Exactly solvable pieces for the spin-1/2 Heisenberg model on a six-coordinated tetragonal net, J = (1, 1/4, 1/2)

Spins 1/2 sit on an infinite six-coordinated tetragonal net. Its 3D cell has eight sites (A1 to A8), and A5(0,0,2) is A5 shifted by (0,0,2) cells. Each cell's 24 bonds form three symmetry classes:
class 1, J₁ = 1: A1–A5(0,0,2), A1–A8, A2–A3, A2–A7, A3–A6, A4–A5, A4–A8, A6–A7(0,0,−2) (making chains)
class 2, J₂ = 1/4: A1–A4, A1–A4(0,0,2), A2–A6, A2–A6(0,0,2), A3–A7, A3–A7(0,0,−2), A5–A8, A5–A8(0,0,−2) (making chains)
class 3, J₃ = 1/2: A1–A2, A1–A2(0,0,1), A3–A5(−1,0,0), A3–A5(−1,0,1), A4–A6(1,−1,0), A4–A6(1,−1,1), A7–A8(0,1,0), A7–A8(0,1,1) (making chains)
H = Σ J Sᵢ·Sⱼ counts each bond once, with ħ = 1. Bound the ground-state energy per site, e.

Decimal bounds are rounded outwards (lower ones down, upper ones up). Gaps and percentages come from the printed numbers.

Let cₖ be the mean of ⟨S·S⟩ over class k. The classes have 1, 1 and 1 bonds per site, so e = c₁ + (1/4)c₂ + (1/2)c₃. An operator inequality on a small piece, averaged over its symmetry copies, constrains c₁, c₂ and c₃ in any state. Minimizing e under such constraints gives a lower bound. A piece's sites are numbered as listed, and a sum of spins shares its letter with its quantum number.

Single bonds allow −3/4 ≤ c₁, c₂, c₃ ≤ 1/4, so e ≥ −21/16, with the optimum c = (−3/4, −3/4, −3/4).

Stars.
(a) On the three-arm star {A1, A4, A8, A5(0,0,2)}, K = S₂+S₃+S₄ and T = S₁+K give S₁·K = (1/2)T(T+1) − (1/2)K(K+1) − 3/8, with minimum −5/4 at (K, T) = (3/2, 1) (next −3/4 at (1/2, 0), then 1/4 at (1/2, 1)). Its bonds 1–3, 1–4 (class 1) and 1–2 (class 2) give 2c₁ + c₂ ≥ −5/4, which the last optimum's −9/4 violates.
(b) On the four-arm star {A1, A2, A8, A2(0,0,1), A5(0,0,2)}, K = S₂+S₃+S₄+S₅ and T = S₁+K give S₁·K = (1/2)T(T+1) − (1/2)K(K+1) − 3/8, with minimum −3/2 at (K, T) = (2, 3/2) (next −1 at (1, 1/2), then 0 at (0, 1/2)). Its bonds 1–3, 1–5 (class 1) and 1–2, 1–4 (class 3) give 2c₁ + 2c₃ ≥ −3/2, which the last optimum's −3 violates.
By (a) and (b), e = (1/4)(2c₁ + c₂) + (1/4)(2c₁ + 2c₃) ≥ −5/16 − 3/8 = −11/16, now at c = (−1/2, −1/4, −1/4).

Simplices.
(c) On the triangle {A1, A4, A8}, T = S₁+S₂+S₃ gives S₁·S₂ + S₁·S₃ + S₂·S₃ = (1/2)T(T+1) − 9/8, with minimum −3/4 at T = 1/2 (next 3/4 at 3/2). Its bonds 1–3, 2–3 (class 1) and 1–2 (class 2) give 2c₁ + c₂ ≥ −3/4, which the last optimum's −5/4 violates.
By (b) and (c), e = (1/4)(2c₁ + 2c₃) + (1/4)(2c₁ + c₂) ≥ −3/8 − 3/16 = −9/16, now at c = (−1/4, −1/4, −1/2).

Complete multipartite pieces.
(d) On the square {A1, A5, A4, A8} (opposite corners first), K = S₁+S₂, L = S₃+S₄ and T = K+L give K·L = (1/2)T(T+1) − (1/2)L(L+1) − (1/2)K(K+1), with minimum −2 at (K, L, T) = (1, 1, 0) (next −1 at (1, 1, 1)). Its bonds 1–4, 2–3 (class 1) and 1–3, 2–4 (class 2) give 2c₁ + 2c₂ ≥ −2, which the last optimum's −1 satisfies.
They gain nothing, as c = (−1/4, −1/4, −1/2) still satisfies the one inequality kept for these pieces.

Pieces with weighted inner bonds gain nothing, as c = (−1/2, 1/4, −1/4) has the same energy and satisfies the earlier ones and all 32 inequalities kept for these pieces, which aren't listed here.

Trial states give upper bounds.
Put A2, A5, A6 and A8 down and A1, A3, A4 and A7 up in every cell. Then 8 of 8, 0 of 8 and 8 of 8 bonds are antiparallel, so c = (−1/4, 1/4, −1/4) and e ≤ −5/16 = −0.3125.
On each antiparallel bond, with i up and j down, now apply exp(−2iθ SˣᵢSʸⱼ), and write s = sin θ, u = cos θ. These gates commute, and a partner of spin S shortens a site's mean spin by u^(2S). Summing 2S over a site's partners gives m = 4. With g = uᵐ⁻¹, a gated bond's ⟨S·S⟩ is multiplied by gᵢgⱼ + s(gᵢ + gⱼ), and any other's by u^(2S) for each partner that its ends don't share:
  c₁ = −(1/4)u⁶ − (1/2)su³
  c₂ = (1/4)u⁶
  c₃ = −(1/4)u⁶ − (1/2)su³
At s = 0.3, c ≈ (−0.3186, 0.1884, −0.3186) and e ≤ −0.4308.
Or isolate the bonds {A1, A8}, {A2, A7}, {A3, A6} and {A4, A5}, repeated in every cell. Rotation-averaged ground states make all other bonds vanish. So e ≤ (−4 × 3/4)/8 = −3/8 = −0.375.

Each row keeps the pieces above it, except in the last column. Gaps run from the exact fractions above to the −0.4308 of the gated state, relative to its magnitude.
pieces added | inequalities kept for these pieces (the strongest for each left side) | e ≥ | gap | e ≥ from these and single bonds
single bonds | 6 | −1.3125 | 205% | −1.3125
stars | 16 | −0.6875 | 60% | −0.6875
simplices | 1 | −0.5625 | 31% | −0.8125
complete multipartite pieces | 1 | −0.5625 | 31% | −1.1875
pieces with weighted inner bonds | 32 | −0.5625 | 31% | −0.5625
The last column also rests on:
  4c₁ + c₂ + 2c₃ ≥ −9/4, from weights 2 (1–2, 1–3, 1–4) and 1 (3–4) on the tailed triangle {A1, A2, A8, A5(0,0,2)}
  for simplices, e = (1/4)(−c₂) + (1/2)c₃ + (1/2)(2c₁ + c₂) ≥ −1/16 − 3/8 − 3/8 = −13/16
  for complete multipartite pieces, e = (3/4)c₁ + (1/2)c₃ + (1/8)(2c₁ + 2c₂) ≥ −9/16 − 3/8 − 1/4 = −19/16
  for pieces with weighted inner bonds, e = (1/4)(4c₁ + c₂ + 2c₃) ≥ −9/16
Of the inequalities kept in all rows together, 45 aren't printed above, as no bound in the table needs them.

So −0.5625 ≤ e ≤ −0.4308. The gated state leaves slack 0.2256 in (b) and 0.3012 in (c). Multiplied by 1/4 and 1/4, that is 43% and 57% of the gap of 0.1317. With e ≤ −0.4308, single bonds and the lettered inequalities force −0.500 ≤ c₁ ≤ 0.132; c₃ ≤ 0.014.

Varying J₂ alone also uses:
  2c₂ ≥ −1, from equal weights on the two-arm star {A1, A4, A4(0,0,2)}
  4c₁ + c₂ + 4c₃ ≥ −11/4, from weights 2 (1–2, 1–3, 1–4, 1–5) and 1 (4–5) on the 5-site piece {A1, A2, A2(0,0,1), A8, A5(0,0,2)}
  4c₁ + 5c₂ ≥ −11/4, from weights 2 (1–2, 1–3, 1–4, 1–5) and 1 (4–5) on the 5-site piece {A1, A4, A4(0,0,2), A8, A5(0,0,2)}
  6c₁ + 4c₂ ≥ −5/2, from weights 2 (1–2, 1–3, 1–4, 1–5) and 1 (2–3, 4–5) on the bow tie {A1, A4, A8, A4(0,0,2), A5(0,0,2)}
  4c₁ + 5c₂ + 4c₃ ≥ −15/4, from weights 2 (1–2, 1–3, 1–4, 1–5, 1–6, 1–7) and 1 (6–7) on the 7-site piece {A1, A2, A4, A2(0,0,1), A4(0,0,2), A8, A5(0,0,2)}
  6c₁ + 4c₂ + 4c₃ ≥ −7/2, from weights 2 (1–2, 1–3, 1–4, 1–5, 1–6, 1–7) and 1 (4–5, 6–7) on the 7-site piece {A1, A2, A2(0,0,1), A4, A8, A4(0,0,2), A5(0,0,2)}
The bound is then a broken line:
J₂ | optimal c | e ≥
0 to 3/8 | (−1/2, 1/4, −1/4) | −5/8 + (1/4)J₂
3/8 to 5/8 | (−3/8, 0, −5/16) | −17/32
5/8 to 2/3 | (−1/4, −1/4, −1/4) | −3/8 − (1/4)J₂
2/3 to 5/4 | (−3/28, −13/28, −1/4) | −13/56 − (13/28)J₂
5/4 to 2 | (−1/16, −1/2, −1/4) | −3/16 − (1/2)J₂